Hydrogen in a spherical cavity with a screening cloud and a Robin wall: local-energy bounds

In atomic units, H = −½∇² − 1/r + 1 − (4/27)r² acts in the 3D continuum region r < 1.5, with ∂ψ/∂r = −0.25ψ at r = 1.5. The terms after the first two are the potential of a uniform cloud of charge −1 that fills the ball. Bound E, the lowest level with ℓ = 0, from both sides. Levels are counted within that sector.

Bounds are rounded outwards (lower ones down, upper ones up). Gaps come from the printed numbers.

Put r = 1.5x and write the radial function as f(x). On 0 < x < 1,
  Hf = [−2x f″ − 4f′ − (6 − 9x + 3x³)f]/(9x).
The boundary condition is f′(1) = −(3/8)f(1). If f > 0 inside, E lies between the extremes of the local energy e = Hf/f (Barta). For e to stay finite, f needs f′(0) = −(3/2)f(0) (the cusp).

For f = a₀ + a₁x + a₂x² that means 3a₀ + 2a₁ = 0 and 3a₀ + 11a₁ + 19a₂ = 0, so f = 38 − 57x + 27x². Then e = (120 − 225x + 43x² + 57x³ − 27x⁴)/(114 − 171x + 81x²), which is least at x = 1 and greatest at x = 0, so −4/3 ≤ E ≤ 20/19.

Degree 4 allows:
  f = 20 − 30x + 30x² − 15x³ + 3x⁴,
  f′ = −30 + 60x − 45x² + 12x³,
  f″ = 60 − 90x + 36x²,
  9x·Hf = −90x² + 180x³ − 63x⁴ − 63x⁵ + 45x⁶ − 9x⁷,
  e = (−10x + 20x² − 7x³ − 7x⁴ + 5x⁵ − x⁶)/(20 − 30x + 30x² − 15x³ + 3x⁴).
Expand both polynomials in x^j(1 − x)^(6 − j):
j | numerator | denominator | ratio
0 | 0 | 20 | 0.000
1 | −10 | 90 | −0.111
2 | −30 | 180 | −0.167
3 | −27 | 205 | −0.132
4 | −8 | 138 | −0.058
5 | 0 | 51 | 0.000
6 | 0 | 8 | 0.000
The denominators are positive, so f has no other zero and e is a weighted mean of the ratios. Rows 2 and 0 prove −0.167 ≤ E ≤ 0.000. Subdivision sharpens that to −0.116 ≤ E ≤ 0.001, with e least near x = 0.40.

Degree 6 does better:
  f = 556 − 834x + 857x² − 544x³ + 243x⁴ − 71x⁵ + 9x⁶,
  f′ = −834 + 1714x − 1632x² + 972x³ − 355x⁴ + 54x⁵,
  f″ = 1714 − 3264x + 2916x² − 1420x³ + 270x⁴,
  9x·Hf = −276x + 408x² − 411x³ + 408x⁴ − 714x⁵ + 939x⁶ − 648x⁷ + 213x⁸ − 27x⁹,
  e = (−92 + 136x − 137x² + 136x³ − 238x⁴ + 313x⁵ − 216x⁶ + 71x⁷ − 9x⁸)/(1668 − 2502x + 2571x² − 1632x³ + 729x⁴ − 213x⁵ + 27x⁶).
Expand both polynomials in x^j(1 − x)^(8 − j):
j | numerator | denominator | ratio
0 | −92 | 1668 | −0.05516
1 | −600 | 10842 | −0.05534
2 | −1761 | 31761 | −0.05545
3 | −2982 | 54660 | −0.05456
4 | −3293 | 60324 | −0.05459
5 | −2411 | 43641 | −0.05525
6 | −1120 | 20169 | −0.05553
7 | −300 | 5427 | −0.05528
8 | −36 | 648 | −0.05556
Rows 8 and 3, rounded outwards, prove −0.05556 ≤ E ≤ −0.05455. Subdivision sharpens that to −0.05556 ≤ E ≤ −0.05496, with e least at x = 1.

The next level in the sector is Δ ≈ 3.62 higher. Polynomials fitted to flatten e about a numerical solution's energy, checked exactly, give:
degree | lower | upper | gap/Δ | seconds
4 | −0.088 | −0.023 | 0.018 | 0.008
6 | −0.05530 | −0.05518 | 3.3e-5 | 0.01
8 | −0.0552419 | −0.0552328 | 2.5e-6 | 0.02
10 | −0.055237356 | −0.055237305 | 1.4e-8 | 0.02

At E ≈ −0.05524 the eigenfunction's series begins 1 − 1.5x + 1.54x² − 0.979x³ + 0.438x⁴ − 0.124x⁵, and f/556 begins 1 − 1.5x + 1.54x² − 0.978x³ + 0.437x⁴ − 0.128x⁵. The printed f of degree 6 has ⟨r⟩ ≈ 1.023, against 1.023 for the eigenfunction (both uncertified). Its bounds are 1.7e-4 Δ apart, while its mean energy is only 1.9e-9 Δ above E (from unrounded values).

Local-energy bounds on the lowest level at four values of ℓ:
ℓ | lower | upper
0 | −0.0553 | −0.0552
1 | 1.1404 | 1.1405
2 | 2.7544 | 2.7545
3 | 4.8663 | 4.8664
So E lies below every level of ℓ = 1, 2 and 3.